Spectral gap of a quantum graph with 14 vertices and 15 wires

The wires are AB, AC, AK, BD, CF, CI, FG, GH of length 1; BE, EF, EL, GI, HJ, HM, IN of length 2. The Hamiltonian is −d²/dx², with ψ continuous and outgoing slopes that add up to zero at each vertex, so λ₁ = 0. Bound the gap λ₂. How far does it rise when two vertices are merged?

Bounds are rounded outwards (lower ones down, upper ones up). Percentages and ratios come from the printed bounds.

Cutting AK, BD, EL, GH, HJ, HM or IN disconnects the graph, so rearrangement compares it only with an interval of the same length 22 (Nicaise): λ₂ ≥ π²/484 ≥ 0.0203.

From above, take ψ linear on each wire, with A = −4, B = −6, C = −2, D = −6, E = −6, F = 0, G = 4, H = 9, I = 0, J = 11, K = −4, L = −8, M = 11, N = 0.

wire | ℓ | ∫ψ′² | ∫ψ | ∫ψ²
AB | 1 | 4 | −5 | 76/3
AC | 1 | 4 | −3 | 28/3
AK | 1 | 0 | −4 | 16
BD | 1 | 0 | −6 | 36
BE | 2 | 0 | −12 | 72
CF | 1 | 4 | −1 | 4/3
CI | 1 | 4 | −1 | 4/3
EF | 2 | 18 | −6 | 24
EL | 2 | 2 | −14 | 296/3
FG | 1 | 16 | 2 | 16/3
GH | 1 | 25 | 13/2 | 133/3
GI | 2 | 8 | 4 | 32/3
HJ | 2 | 2 | 20 | 602/3
HM | 2 | 2 | 20 | 602/3
IN | 2 | 0 | 0 | 0
all | 22 | 89 | 1/2 | 2237/3

With its mean removed, λ₂ ≤ 89/(2237/3 − (1/2)²/22) = 23496/196853 ≤ 0.1194.

On all such functions, ∫ψ′² − 0.114∫ψ² has the diagonal (2.886, 2.348, 2.886, 0.962, 1.272, 2.348, 2.348, 1.81, 1.81, 0.424, 0.962, 0.424, 0.424, 0.424) and the off-diagonals −1.019 for ℓ = 1 and −0.538 for ℓ = 2. Of its pivots 2.89, 1.99, 2.46, 0.426, 0.934, 1.49, 1.65, 1.18, 0.484, 0.053, −3.24, 0.485, 0.015, 0.272, one is negative, so these functions' gap exceeds 0.114. The rest of a general ψ vanishes at the vertices, adds its energy without a cross term, and costs at least π²/4. By Cauchy–Schwarz, 1/λ₂ ≤ 1/0.114 + 4/π², so λ₂ ≥ 0.1089. Dividing the wires into equal elements, the same two arguments give:

length | nodes | lower | upper | width/upper | time
1 | 21 | 0.1126 | 0.1140 | 1.2% | 1 ms
1/2 | 43 | 0.11278 | 0.11312 | 0.30% | 2 ms
1/4 | 87 | 0.112832 | 0.112914 | 0.073% | 5 ms
1/8 | 175 | 0.112843 | 0.112864 | 0.019% | 20 ms

On a wire of length ℓ, a solution of energy k² is fixed by its end values, which allows an exact count. The number of levels below k² is Σ⌊kℓ/π⌋ plus the number of negative Gaussian pivots of the vertex matrix with diagonal Σ cot kℓ and off-diagonals −1/sin kℓ.

Here every kℓ is below π, so only the pivots count.

k | pivots, A to N | count
0.33592 | 8.59, 5.91, 7.33, 1.27, 2.76, 4.41, 4.90, 3.50, 1.39, 0.120, −13.4, 1.42, 0.0014, 0.052 | 1
0.33593 | 8.59, 5.91, 7.33, 1.27, 2.76, 4.41, 4.90, 3.50, 1.39, 0.120, −13.4, 1.42, 0.0013, −0.023 | 2

The count alone gives 0.1128422 ≤ λ₂ ≤ 0.1128490, and its lower bound is 5.6 times the first one. The elements' best lower bound is sharper, so in all 0.112843 ≤ λ₂ ≤ 0.1128490.

Merging is one constraint, so the new gap lies between λ₂ and λ₃. The same count gives λ₃ ≤ 0.2238, and is repeated for seven of the 91 pairs, starting where the trial ψ differs most.

merged | trial ψ at its vertices | new λ₂ ≥ | new λ₂ ≤ | change of midpoint
J with L | 11, −8 | 0.19672 | 0.19673 | +74%
E with H | −6, 9 | 0.21906 | 0.21907 | +94%
J with N | 11, 0 | 0.12940 | 0.12941 | +15%
G with J | 4, 11 | 0.13501 | 0.13502 | +20%
G with H | 4, 9 | 0.14521 | 0.14522 | +29%
K with L | −4, −8 | 0.11485 | 0.11486 | +1.8%
D with L | −6, −8 | 0.11325 | 0.11326 | +0.36%

Among these, the largest rise is 94%, for E with H.